XY network of six spins with a mode that stretches one bond and shortens another

With Pauli matrices X, Y, Z, and no cut-off on the quanta, whose energy is the unit,
H = h + a†a + gV(a + a†), g = 0.8,
h = X₁ + X₂ + X₃ + X₄ + X₅ + X₆ − 0.5(X₁X₂ + Y₁Y₂ + X₂X₃ + Y₂Y₃ + X₂X₅ + Y₂Y₅ + X₃X₄ + Y₃Y₄ + X₃X₆ + Y₃Y₆ + X₄X₅ + Y₄Y₅ + X₄X₆ + Y₄Y₆),
V = −X₂X₃ − Y₂Y₃ + X₃X₄ + Y₃Y₄.
Enclose the lowest energy E.

Bounds are rounded outwards (lower ones down, upper ones up). Gaps come from the printed numbers.

h has the lowest level −9.7671. With |A|² = A†A, dropping |a + gV|² leaves h − 0.64V² ≥ −12.061, where
V² = 4 − 2(Z₂Z₃ + X₂X₄ + Y₂Y₄ + Z₃Z₄).
The bound ignores the commutators
C = [h, V] = −2i(Y₂Z₃ + Z₂Y₃ − Y₃Z₄ − Z₃Y₄) + i(X₁Z₂Y₃ − Y₁Z₂X₃ − Z₂X₃Y₅ + Z₂Y₃X₅ − X₂Z₃Y₆ + Y₂Z₃X₆ + X₃Z₄Y₅ − Y₃Z₄X₅ + X₃Z₄Y₆ − Y₃Z₄X₆ + Z₃X₄Y₆ − Z₃Y₄X₆) − 2i(X₂Z₃Y₄ − Y₂Z₃X₄),
D = [V, C] = −4(X₂ + X₄) − 8X₃ + 2(X₁X₂ + Y₁Y₂ + X₂X₅ + Y₂Y₅ + X₄X₅ + Y₄Y₅ + X₄X₆ + Y₄Y₆) + 4(X₂X₃ + Y₂Y₃ + X₃X₄ + Y₃Y₄ + X₃X₆ + Y₃Y₆) − 4(X₂Y₃Y₄ − X₂Z₃Z₄ + Y₂Y₃X₄ − Z₂Z₃X₄) + 8Y₂X₃Y₄ − 2(X₁Z₂Z₃X₄ + Y₁Z₂Z₃Y₄ + X₂Z₃Z₄X₅ + Y₂Z₃Z₄Y₅ + Z₂Z₃X₄X₅ + Z₂Z₃Y₄Y₅ − X₂X₃Y₄Y₆ − X₂Y₃Y₄X₆ + X₂Z₃Z₄X₆ − Y₂X₃X₄Y₆ − Y₂Y₃X₄X₆ + Y₂Z₃Z₄Y₆) − 4(X₂Y₃X₄Y₆ + Y₂X₃Y₄X₆),
C†C = 36 − 4X₁ − 8(X₂ + X₄ + X₅) − 12X₆ − 2(Z₁Z₃ − X₁X₅ − Y₁Y₅ + X₂X₄ + Z₂Z₆ − Y₃Y₄ + Z₃Z₆ + Z₄Z₆ − X₅X₆ − Y₅Y₆) + 8X₂X₃ − 10(Y₂Y₄ − X₃X₄) − 20Z₂Z₄ + 4(X₂X₆ + Y₂Y₆ − Z₃Z₅ + X₄X₆ + Y₄Y₆) − 4(X₁X₂X₃ + Y₁X₂Y₃ − X₁Z₂Z₄ + X₂X₃X₅ + X₂Y₃Y₅ + X₂X₃X₆ + Y₂X₃Y₆ + X₂Y₄Y₆ + Y₂X₄Y₆ − Z₂Z₄X₆ + X₃X₄X₅ + Y₃X₄Y₅ + X₃Y₄Y₆ + Y₃X₄Y₆) − 16(X₂X₃X₄ + Y₂X₃Y₄) + 8(Z₂Z₄X₅ + Y₂Y₄X₆ − X₃X₄X₆) + 4(X₁X₂X₃X₄ + X₁Y₂X₃Y₄ + Y₁X₂Y₃X₄ + Y₁Y₂Y₃Y₄ + Z₂Z₃Z₄Z₅ + X₂X₃X₄X₆ + X₂Y₃X₄Y₆ + Y₂X₃Y₄X₆ + Y₂Y₃Y₄Y₆) + 2(X₁X₂X₃X₆ + X₁Y₂X₃Y₆ + Y₁X₂Y₃X₆ + Y₁Y₂Y₃Y₆ − X₁Z₂Z₄X₅ − Y₁Z₂Z₄Y₅ − X₁Z₂Z₄X₆ − Y₁Z₂Z₄Y₆ − X₂X₃Z₄Z₆ − Y₂Y₃Z₄Z₆ + X₂X₃X₅X₆ + X₂Y₃Y₅X₆ + Y₂X₃X₅Y₆ + Y₂Y₃Y₅Y₆ − Z₂Z₄X₅X₆ − Z₂Z₄Y₅Y₆ + X₃X₄X₅X₆ + X₃Y₄X₅Y₆ + Y₃X₄Y₅X₆ + Y₃Y₄Y₅Y₆) + 8(X₂X₃X₄X₅ + X₂Y₃X₄Y₅ + Y₂X₃Y₄X₅ + Y₂Y₃Y₄Y₅).

Eigenstates have ⟨[H, Va]⟩ = ⟨(C − V)a − gV²⟩ = 0. Adding cg times this and its adjoint turns the square into |a + g(1 − c)V − gcC|², and leaves h − g²[(1 + c²)V² − c(1 − c)D + c²C†C]. Its lowest level, a lower bound on E for any c, is at least −11.222 at c = 0.03, −10.794 at 0.05, −10.228 at 0.1, −11.605 at 0.15 and −14.358 at 0.2 (near the best of eleven values tried, 20 ms in all). For c = 0.1 the operator is
h − 0.6464V² + 0.0576D − 0.0064C†C.

The adiabatic bound works with the coordinate q = (a + a†)/2 instead. The zero-point energy of an oscillator of frequency κ gives a†a ≥ (1 − κ²)q² − (1 − κ)/2, and what is left can be minimized at each q. The lowest level of h + 1.6qV is concave in q, so it lies above its chords, and its slope is at most 4.64 in size. At q = −2.8, −2.4, …, 2.8 it is at least −16.806, −15.025, −13.418, −12.126, −11.082, −10.344, −9.916, −9.768, −9.878, −10.264, −10.957, −11.958, −13.213, −14.859, −16.646. With κ = 0.3 the worst piece is −6.958 + 3.23q + 0.91q² − 0.35, at q ≈ −1.775, so E ≥ −10.175. A finer and wider grid gives −10.148 at κ = 0.25, and a coherent state at q = −0.1 gives E ≤ −9.769.

Ritz gives −9.949 with 1 quantum, −10.002 with 2, −10.043 with 4 and −10.05797 with 8. From below, E ≥ x if every 64×64 pivot Fₙ = h + n − x − (n + 1)g²VFₙ₊₁⁻¹V is positive, where a completed square shows Fₙ ≥ n/2 for large n. With that and Ritz at 35 quanta, E is in [−10.0585997, −10.0585996] (0.2 s). Relative to the shift from h's level (≈ 0.291) the gaps are 688% (square), 58% (commutator) and 31% (adiabatic).

uncertified means | h | V² | D | C†C
lowest level at c = 0 | −9.05 | 4.71 | 49.74 | 134.10
at c = 0.1 | −9.48 | 3.66 | 44.62 | 149.60
Ritz state, with ⟨a†a⟩ ≈ 0.37 | −9.16 | 3.40 | 39.51 | 161.56

As g varies, with the lower bounds on the left:
g | square | commutator (c) | adiabatic (κ) | E | coherent state
0.2 | −9.871 | −9.789 (0.1) | −9.786 (0.97) | [−9.779, −9.778] | −9.767
0.4 | −10.210 | −9.858 (0.1) | −9.844 (0.85) | [−9.816, −9.815] | −9.767
0.6 | −10.882 | −9.986 (0.1) | −9.945 (0.65) | [−9.889, −9.888] | −9.767
0.8 | −12.061 | −10.228 (0.1) | −10.148 (0.25) | [−10.059, −10.058] | −9.769
1.2 | −16.726 | −15.604 (0.02) | −16.071 (0) | [−15.573, −15.572] | −15.570
1.6 | −25.170 | −24.555 (0.01) | −24.982 (0) | [−24.482, −24.481] | −24.480